Lehmann's bounds on four ¹Σ⁺ levels of BHeH⁶⁺ (line with spacings R and 2R, R = 1 bohr)

Two electrons move in the continuum around fixed nuclei: B, H and He lie on a line in that order, with spacings R and 2R, where R = 1. In atomic units Ĥ = h₁ + h₂ + 1/r₁₂, with h = −∇²/2 − 5/r_B − 1/r_H − 2/r_He. Energies omit the nuclear repulsion, 5/1 + 2/2 + 10/3 ≈ 9.333. The point group is C∞v, of whose rotations about the z axis only multiples of 45° are used to sort the states. In the sector ¹Σ⁺ (totally symmetric), the levels are E₀ ≤ E₁ ≤ …, with each multiplet counted once. Enclose the lowest few together.

Energy bounds are rounded outwards (lower ones and ρ down, upper ones up), and certified gaps are rounded up. Heights above E₀ and their percentages come from the printed bounds.

The states of h below −1.95 are counted by the eigenvalues above 1 of its Birman–Schwinger kernel. Expanding that in 1518 Sturmians, with a bound on the rest, shows that eigenvalue number 19 is at most 0.961, so there are only 18: 8×σ + 4×π + δ. Gaussian orbitals |i⟩ approximate those, and 7×σ + 3×π + δ more allow for correlation. Bounds on their residuals prove h ≥ Σ eᵢ|i⟩⟨i| − 1.95(1 − P), where P projects on all 33. These are the main ones used below, with their radius about the centre of charge, their mean inverse distance from each kind of centre (which shows where they sit) and their e:

orbital | √⟨r²⟩ | ⟨1/r_B⟩ | ⟨1/r_H⟩ | ⟨1/r_He⟩ | e
1σ | 0.933 | 5.00 | 1.01 | 0.33 | −14.179
2σ | 0.849 | 1.26 | 1.77 | 0.46 | −5.524
3σ | 1.73 | 1.25 | 0.64 | 0.38 | −4.305
4σ | 2.1 | 0.47 | 0.57 | 1.81 | −4.215
5σ | 1.7 | 0.78 | 0.91 | 0.81 | −2.962
6σ | 2.1 | 0.63 | 0.75 | 0.42 | −2.701
7σ | 3.0 | 0.61 | 0.40 | 0.23 | −2.196

Without repulsion a configuration has its bare energy, the sum of its e. A state with an electron outside P is only known to lie above −14.179 − 1.95 = −16.129, a ceiling on every bound from these orbitals. Bazley's projection restores part of the repulsion: by Cauchy–Schwarz, 1/r₁₂ is at least the operator that is (Q r₁₂ Q)⁻¹ on a set Q of configurations and 0 elsewhere, so that replacement lowers every level.

Alone in Q, a configuration is lifted by 1/⟨r₁₂⟩, which is less than its true ⟨1/r₁₂⟩, while the others stay at their bare energies. The lowest few are:

sector | configuration | bare | ⟨r₁₂⟩ | bare + 1/⟨r₁₂⟩ | ⟨1/r₁₂⟩
¹Σ⁺ | (1σ)² | −14.179 − 14.179 = −28.358 | 0.4379 | −26.07 | 3.12
¹Σ⁺ | 1σ 2σ | −14.179 − 5.524 = −19.703 | 1.068 | −18.77 | 1.26
¹Σ⁺ | 1σ 3σ | −14.179 − 4.305 = −18.484 | 1.209 | −17.66 | 1.21
¹Σ⁺ | 1σ 4σ | −14.179 − 4.215 = −18.394 | 2.732 | −18.03 | 0.457
¹Σ⁺ | 1σ 5σ | −14.179 − 2.962 = −17.141 | 1.882 | −16.61 | 0.784
¹Σ⁺ | 1σ 6σ | −14.179 − 2.701 = −16.880 | 2.067 | −16.40 | 0.617
¹Σ⁺ | 1σ 7σ | −14.179 − 2.196 = −16.375 | 2.358 | −15.95 | 0.599

That projection supplies a ρ ≤ Eₙ. Take the lowest n Ritz functions ψ of K correlated Gaussians, with upper bounds λ and residuals r = (Ĥ − λ)ψ. If their matrix of (Ĥ − x)(Ĥ − ρ) has k negative eigenvalues, then at least k levels lie between x and ρ, so Eₙ₋ₖ > x. That is Lehmann's bound. Even with half its kinetic energy, h is certified to stay above −30. So with T the electrons' kinetic energy and any s > 0, Ĥ + c ≥ (T + s)/2 for c = 60 + s/2. Dividing the product by Ĥ + c gives a weighted bound, in which (ρ + c)μ takes the place of ‖r‖² when x is near λ, for a certified μ ≥ 2⟨r|(T + s)⁻¹|r⟩. For comparison, "one by one" estimates the gap from applying that to single functions from the top down, each taking as its ρ the better of the result for the level above and Bazley's bound on it.

¹Σ⁺ has 15·16/2 (σ⊗σ) + 7·8/2 (π⊗π) + 2·3/2 (δ⊗δ) = 151 configurations. With Q made from the lowest orbitals:

orbitals | size of Q | E₀ ≥ | E₁ ≥ | E₂ ≥ | E₃ ≥ | E₄ ≥
1 | 1 | −26.075 | −19.703 | −18.484 | −18.394 | −17.141
2 | 3 | −26.045 | −18.747 | −18.484 | −18.394 | −17.141
4 | 4 | −26.039 | −18.744 | −18.484 | −18.394 | −17.141
5 | 7 | −26.009 | −18.739 | −18.394 | −17.615 | −17.141
7 | 16 | −25.988 | −18.709 | −18.008 | −17.538 | −16.880
12 | 25 | −25.980 | −18.697 | −18.007 | −17.533 | −16.544
18 | 47 | −25.968 | −18.693 | −18.004 | −17.498 | −16.544
25 | 84 | −25.899 | −18.658 | −17.997 | −17.440 | −16.483
33 | 151 | −25.593 | −18.594 | −17.984 | −17.367 | −16.431

Take n = 4, ρ = −16.431, s = 20 and c = 70. In brackets is each Ritz value's gap to its weighted lower bound, with both rounded outwards:

K | λ₀ | λ₁ | λ₂ | λ₃ | seconds
8 | −24.907 (27.942) | −17.968 (26.635) | −17.299 (20.247) | −16.840 (13.314) | 0.2
16 | −25.279 (2.723) | −18.361 (8.888) | −17.776 (8.308) | −17.225 (7.001) | 0.4
32 | −25.368 (0.188) | −18.526 (1.798) | −17.927 (1.915) | −17.311 (1.793) | 0.9
64 | −25.379 (0.023) | −18.553 (0.194) | −17.961 (0.326) | −17.327 (0.300) | 2.6
128 | −25.3804 (0.0024) | −18.557 (0.018) | −17.965 (0.031) | −17.329 (0.033) | 8.1
256 | −25.38057 (0.00033) | −18.5577 (0.0022) | −17.9656 (0.0047) | −17.3296 (0.0036) | 28

At K = 256, the certified gaps compare with the estimates from the matrix's diagonal alone:

level | ‖r‖²/(ρ − λ) | unweighted gap | μ(ρ + c)/(ρ − λ) | weighted gap | one by one
E₀ | 5.72/8.94957 ≈ 0.64 | 0.67 | 5.34×10⁻⁵·53.569/8.94957 ≈ 0.00032 | 0.00033 | 0.00040
E₁ | 4.86/2.1267 ≈ 2.3 | 4.2 | 8.49×10⁻⁵·53.569/2.1267 ≈ 0.0021 | 0.0022 | 0.0076
E₂ | 6.05/1.5346 ≈ 3.9 | 4.0 | 0.000132·53.569/1.5346 ≈ 0.0046 | 0.0047 | 0.011
E₃ | 4.82/0.8986 ≈ 5.4 | 3.5 | 5.91×10⁻⁵·53.569/0.8986 ≈ 0.0035 | 0.0036 | 0.0035

level | leading configurations (uncertified) | best enclosure | height above E₀
E₀ | (1σ)² 98% | [−25.38090, −25.38057] | —
E₁ | 1σ 2σ 90%, 1σ 4σ 6% | [−18.5599, −18.5577] | [6.82067, 6.82320] (±0.019%)
E₂ | 1σ 4σ 85%, 1σ 3σ 6% | [−17.9703, −17.9656] | [7.41027, 7.41530] (±0.034%)
E₃ | 1σ 3σ 87%, 1σ 4σ 6% | [−17.3332, −17.3296] | [8.04737, 8.05130] (±0.024%)